Bazley's bounds for two particles on a sphere around a magnetic monopole, with Lorentzian repulsion

Two charged particles on a sphere that is pierced evenly by one flux quantum have H = ½(π₁² + π₂²) + V, with V = 10/(0.25 + r²) along the chord r, for unit radius. The π are kinetic momenta, every Landau level is kept, and there is no Zeeman term. E is the second level with total angular momentum 0, whose states are spatially antisymmetric.

Bounds are rounded outwards (lower ones down, upper ones up). Gaps come from the printed numbers.

Write the state as f(r) times the free state in the lowest Landau level. On f, H = 1/2 + K + V, and means ⟨…⟩ have the weight r³ on [0, 2]. Here Krᵏ = ¼k(k + 4) rᵏ − k(k + 2) rᵏ⁻², so Kr² = −8 + 3r² and Kr⁴ = −24r² + 8r⁴. ⟨Krᵏ⟩ = 0 gives ⟨r²⟩ = 8/3, ⟨r⁴⟩ = 8, ⟨r⁶⟩ = 128/5, ⟨r⁸⟩ = 256/3 and ⟨r¹⁰⟩ = 2048/7.

K has eigenfunctions f₀ = 1, f₁ = 1 − (3/8)r² and f₂ = 1 − r² + (5/24)r⁴, at 0, 3 and 8, and ⟨f₁²⟩ = ⟨1 − (3/4)r² + (9/64)r⁴⟩ = 1 − 2 + 9/8 = 1/8 and ⟨f₂²⟩ = ⟨1 − 2r² + (17/12)r⁴ − (5/12)r⁶ + (25/576)r⁸⟩ = 1 − 16/3 + 34/3 − 32/3 + 100/27 = 1/27. If P projects on the first n, Schwarz's inequality gives Bazley's V ≥ P(PV⁻¹P)⁻¹P. K plus this smaller operator is an n × n matrix with all other levels untouched, so its levels are lower bounds. V⁻¹ = (0.25 + r²)/10 needs
⟨f₀|0.25 + r²|f₀⟩ = ⟨1/4 + r²⟩ = 1/4 + 8/3 = 35/12
⟨f₀|0.25 + r²|f₁⟩ = ⟨1/4 + (29/32)r² − (3/8)r⁴⟩ = 1/4 + 29/12 − 3 = −1/3
⟨f₁|0.25 + r²|f₁⟩ = ⟨1/4 + (13/16)r² − (183/256)r⁴ + (9/64)r⁶⟩ = 1/4 + 13/6 − 183/32 + 18/5 = 143/480
⟨f₀|0.25 + r²|f₂⟩ = ⟨1/4 + (3/4)r² − (91/96)r⁴ + (5/24)r⁶⟩ = 1/4 + 2 − 91/12 + 16/3 = 0
⟨f₁|0.25 + r²|f₂⟩ = ⟨1/4 + (21/32)r² − (59/48)r⁴ + (433/768)r⁶ − (5/64)r⁸⟩ = 1/4 + 7/4 − 59/6 + 433/30 − 20/3 = −1/15
⟨f₂|0.25 + r²|f₂⟩ = ⟨1/4 + (1/2)r² − (79/48)r⁴ + (21/16)r⁶ − (935/2304)r⁸ + (25/576)r¹⁰⟩ = 323/3780.
Normalized, V⁻¹ ≈ [[0.2917, −0.09428, 0], [−0.09428, 0.2383, −0.09798], [0, −0.09798, 0.2307]], which is inverted before rounding.
For n = 2, inverting and adding K gives [[3.931, 1.555], [1.555, 7.811]], with second eigenvalue 5.871 + √(1.94² + 1.555²) ≈ 8.357. Merging all its eigenvalues, 3.385 and 8.357, with the untouched 8, 15, … leaves E − 1/2 ≥ 8.000.
For n = 3, inverting and adding K gives [[4.0571, 1.9444, 0.8257], [1.9444, 9.0151, 2.5545], [0.8257, 2.5545, 13.4192]], with second eigenvalue 8.284 < 15, so E − 1/2 ≥ 8.283.

Rayleigh–Ritz in the same functions gives upper bounds. Here are the bounds on E − 1/2, with gaps relative to V's shift of this level, about 5.28.
n | lower | upper | gap
2 | 8.000 | 10.295 | 43%
3 | 8.28392 | 8.28492 | 0.019%
4 | 8.284370 | 8.284453 | 0.0016%
8 | 8.28442363 | 8.28442381 | 3.4×10⁻⁶%
16 | 8.28442378117 | 8.28442378120 | 5.7×10⁻¹⁰%
Altogether 8.78442378117 ≤ E ≤ 8.78442378120.